Stark shift of 3-methylphenol at 60 kV/cm

Treat 3-methylphenol (SMILES Cc1cccc(O)c1), with the dihedral C(on the substituted side)–C–O–H near 0°, as a rigid rotor with principal axes a, b and c, ignoring nuclear spin and any torsion or inversion (whose tunnelling can average away a component of a real dipole). Its calculated dipole (B3LYP/def2-SVPD) is 1.01 D along the a axis and 1.28 D along the b axis. With no angular momentum about the field, a state is a function of the field's direction n = (x, y, z) in the frame (a, b, c). In GHz, with its rounded rotational constants, a coupling of 0.5034 per D·kV/cm and L = −i n×∇ on the unit sphere,

H = 3.64 L_x² + 1.79 L_y² + 1.21 L_z² − 30.5x − 38.7y.

Bound its lowest eigenvalue E, and how well 60 kV/cm orients the dipole. All claims are about this model, not about experiment.

Bounds, including derived ones and any figure marked "at least", are rounded outwards (lower ones down, upper ones up), and the field term's minimum is rounded down. Gaps and percentages come from the printed bounds.

The field term alone gives E ≥ −49.2742. To use the kinetic energy, take Barta's bound E ≥ min Hψ/ψ with ψ = exp(k·n). The linear part of this local energy is (3k_x − 30.5)x + (4.85k_y − 38.7)y, when k_z = 0, and the rest is −3.64(n×k)_x² − 1.79(n×k)_y² − 1.21(n×k)_z². Cancelling the linear part, with k ≈ (10.2, 7.98, 0), proves E ≥ −417, worse than before. The better choice k = (1.9, 2, 0) has

Hψ/ψ ≈ −24.8x − 29y − 4.84x² + 9.196xy − 4.368y² − 21.022z².

Add 21.03(x² + y² + z² − 1), which is zero, and complete the squares:

16.19(x + 0.284y − 0.7659)² + 15.36(y − 0.7149)² + 0.0081z² − 38.376.

Done in exact fractions, this gives E ≥ −38.38.

From above, k = (2.3, 2.6, 0) has |⟨n⟩| = coth 2|k| − 1/(2|k|) = 0.855964, with |k| = 3.47131, and energy (0.855964/3.47131)(1.5·2.3² + 2.425·2.6² − 30.5·2.3 − 38.7·2.6). Hence E ≤ −36.11.

For a convergent ladder, keep the spherical harmonics up to J, and within the rest replace the field term by its minimum, about −49.2742. That lowers H and leaves only shell J + 1 coupled; higher shells lie above 1.21(J + 2)(J + 3) − 49.2742. At J = 0 the coupled levels solve E = −30.5²/[3(−46.27 − E)] − 38.7²/[3(−44.42 − E)], the rest of shell 1 lies at −43.84, and the bound is the least of all these.

J | lower | Ritz (upper) | gap/|E| | time
0 | −59 | 0 | 163% | 7 ms
1 | −54 | −26 | 77% | 7 ms
2 | −46 | −33 | 36% | 8 ms
3 | −38.2 | −35.8 | 6.6% | 8 ms
4 | −36.40 | −36.22 | 0.50% | 8 ms
5 | −36.291 | −36.280 | 0.030% | 8 ms
6 | −36.28541 | −36.28492 | 0.0014% | 10 ms
7 | −36.285208 | −36.285190 | 5.0×10⁻⁵% | 10 ms
8 | −36.285202 | −36.285201 | 2.8×10⁻⁶% | 20 ms

So the exponentials miss E by 5.8% from below and 0.48% from above, and the ladder passes them at J = 3 and J = 4. Second-order perturbation theory, −(30.5²/3 + 38.7²/4.85)/3 = −206, is too low by at least 160. Harmonic libration about the field, with quanta 10.92 and 17.00, gives half their sum less 49.2742, or −35.31, too high by at least 0.97. Taken alone, the dipole along a gives [−21.718, −21.717] and the dipole along b gives [−26.480, −26.479]; their sum is too low by at least 11.

E is concave in the field, and its slope against the relative field is −√(30.5² + 38.7²)⟨cos⟩, for the angle between dipole and field. At 59.4 and 60.6 kV/cm it is at least −35.86268 and −36.70809, against at most −36.2852 midway. So (−35.86268 + 36.2852)/0.01 ≤ √(30.5² + 38.7²)⟨cos⟩ ≤ (−36.2852 + 36.70809)/0.01, and for 3-methylphenol ⟨cos⟩ lies in [0.85748, 0.85824]. The last Ritz state has ⟨n⟩ = (0.57, 0.643, 0), uncertified, for a dipole along (0.619, 0.785, 0). The next eigenvalue of this H, 3 above E without a field, lies in [−24.75140, −24.75138] by the last row's matrices, which is 11.5338 to 11.5339 above it.

Gaps and ratios use the printed bounds unless stated. Intermediate decimals and uncertified values are each rounded from full precision, but the libration estimate uses the printed ones. The comparisons with E use the table's best bounds, which are tighter than the worked exponentials'.